The three lowest Pᵉ levels of four bosons on a centre of charge 6, by Lehmann's method

Four identical spinless bosons of unit mass and charge −1 move around a fixed charge Z = 6. In the continuum and in atomic units, H = Σᵢ(pᵢ²/2 − 6/rᵢ) + Σᵢ<ⱼ 1/rᵢⱼ. The sector Pᵉ has L = 1 and even parity, with multiplets at E₁ ≤ E₂ ≤ …. Enclose E₁, E₂ and E₃.

Bounds and ranges are rounded outwards (lower ends down, upper ends up), with c and η rounded up. Gaps and the last table's ranges come from the printed numbers.

For a large nuclear charge Z, first-order perturbation theory gives:
order as Z → ∞ | configuration | energy | at Z = 6
1 | 1s²2p3p | −(85/72)Z² + 1.4526Z | −33.78
2 | 1s²2p4p | −(37/32)Z² + 1.3226Z | −33.69
3 | 1s²2p5p | −(229/200)Z² + 1.2600Z | −33.66
4 | 1s²2p6p | −(41/36)Z² + 1.2254Z | −33.65

Lehmann's method needs a proved count of the Pᵉ levels below some ρ. Bazley's inequality 1/r₁₂ ≥ P(P r₁₂ P)⁻¹P gives solvable Hamiltonians below H, where P projects on pairs from a set of hydrogenic and compact Slater-type orbitals. All omitted orbitals of each l are lowered to the first of them (marked ≥) and feel no repulsion, so the lowest state that uses one is infinitely degenerate, and caps every bound.
orbitals | states | cap (core + omitted orbitals) | E₁ ≥ | E₂ ≥ | E₃ ≥ | E₄ ≥
no repulsion | – | – | −42.5 | −41.625 | −41.22 | −41
1s, 2p–6p | 160 | S + ≥3d, ≥3d at −37.239 | −37.239 | −37.239 | −37.239 | −37.239
1s, 2p–8p, 3d + 2 compact | 1312 | P° + ≥9p at −35.014 | −35.402 | −35.114 | −35.014 | −35.014
1s, 2p–8p, 3d + 5 compact | 2862 | P° + ≥9p at −34.801 | −35.181 | −34.898 | −34.801 | −34.801
1s, 2p–8p, 3d + 9 compact | 7068 | S + ≥4d, ≥4d at −34.734 | −35.089 | −34.811 | −34.734 | −34.734
1s, 2p–10p, 3d–4d, 4f + 9 compact | 17807 | P° + ≥11p at −34.640 | −35.081 | −34.808 | −34.688 | −34.640
1s, 2p–11p, 3d–4d, 4f + 14 compact | 42277 | P° + ≥12p at −34.578 | −35.039 | −34.768 | −34.650 | −34.587

From above, 500 Gaussians exp(−Σ aᵢⱼ rᵢ·rⱼ) times one component of u × v, with u and v linear in the rᵢ, projected on Pᵉ, give E₁ ≤ −34.94728, E₂ ≤ −34.6793 and E₃ ≤ −34.563. E₁ and E₂ are at least 0.17 apart; E₂ and E₃ are at least 0.029 apart; E₃ and E₄ aren't yet separated. So exactly two levels lie below ρ = −34.650, and this method can't improve E₃ from below.

If (H − x)(H − ρ)/(H + c) is negative on a j-dimensional trial space, with H + c > 0, at least j levels lie between x and ρ. For normalized Ritz vectors ψᵢ with values Uᵢ, the inverse is needed only on Rᵢ = (H − Uᵢ)ψᵢ, and only from above (Goerisch). Split H into kinetic and potential energy, T + V. In this sector H ≥ −35.039, so a dilation gives 0.9T + V ≥ −35.039/0.9. Hence H + c ≥ 0.1(T + 4) for c = 39.34 ≥ 0.1 × 4 + 35.039/0.9. Heat kernels then give a matrix η ≥ ⟨Rᵢ,(T + 4)⁻¹Rⱼ⟩. As (ρ + c)/0.1 ≤ 46.9, level i loses about 46.9ηᵢᵢ/(ρ − Uᵢ) while that is well below the spacings. Otherwise a higher vector's loss can drag down the levels beneath it. The proved bounds solve the whole 2×2 problem, in ball arithmetic.
25 Gaussians (7.0 s): U = −34.879, −34.610. The last isn't below ρ, so this count gives no lower bound.
70 Gaussians (29 s):
  U₁ = −34.940, ‖R₁‖² = 90.3, η₁₁ = 0.00549, proved E₁ ≥ −38.05
  U₂ = −34.6723, ‖R₂‖² = 91.9, η₂₂ = 0.00580, proved E₂ ≥ −35.68
200 Gaussians (170 s):
  U₁ = −34.946, ‖R₁‖² = 29.7, η₁₁ = 5.63×10⁻⁴, proved E₁ ≥ −35.414
  U₂ = −34.6787, ‖R₂‖² = 29.9, η₂₂ = 5.28×10⁻⁴, proved E₂ ≥ −35.026
500 Gaussians (1000 s):
  U₁ = −34.94728, ‖R₁‖² = 10.8, loss ≈ 46.9 × 5.67×10⁻⁵/0.297 = 0.0090, proved E₁ ≥ −34.95633
  U₂ = −34.6793, ‖R₂‖² = 10.8, loss ≈ 46.9 × 6.34×10⁻⁵/0.0293 = 0.10, proved E₂ ≥ −34.7784

Lower bounds with 500 Gaussians, and gaps relative to binding energies of about 0.578 and 0.310:
method | E₁ | E₂
comparison Hamiltonian | −35.039 (16%) | −34.768 (29%)
Lehmann without the weight 1/(H + c) | −403 (64000%) | −71.3 (12000%)
one vector, ρ = the next comparison level | −34.9617 (2.5%) | −34.7785 (32%)
one vector, ρ = the bound just proved for the level above | −34.9625 (2.6%) | −34.7785 (32%)
both vectors together | −34.95633 (1.6%) | −34.7784 (32%)
For E₁, moving ρ from −34.768 to −34.650 by including the higher vector narrows the gap by a factor of 1.6.

A core with L = 0 and even parity can't couple with a free boson to Pᵉ. The Pᵉ continuum starts at the lowest P° level of three bosons, which a separate calculation puts in [−34.3698, −34.3696]. The best enclosures follow, with each binding energy also written as 4.5/ν². The last two columns are the trial states', and uncertified.
i | Eᵢ | Eᵢ − E₁ | binding | ν | ⟨Σrᵢ⟩ | repulsion
1 | [−34.95633, −34.94728] | 0 | [0.5774, 0.5868] | [2.769, 2.792] | 5.49 | 6.420
2 | [−34.768, −34.6793] | [0.179, 0.278] | [0.309, 0.399] | [3.35, 3.82] | 8.82 | 5.981
3 | [−34.650, −34.563] | [0.297, 0.394] | [0.193, 0.281] | [4.00, 4.83] | 13.1 | 5.778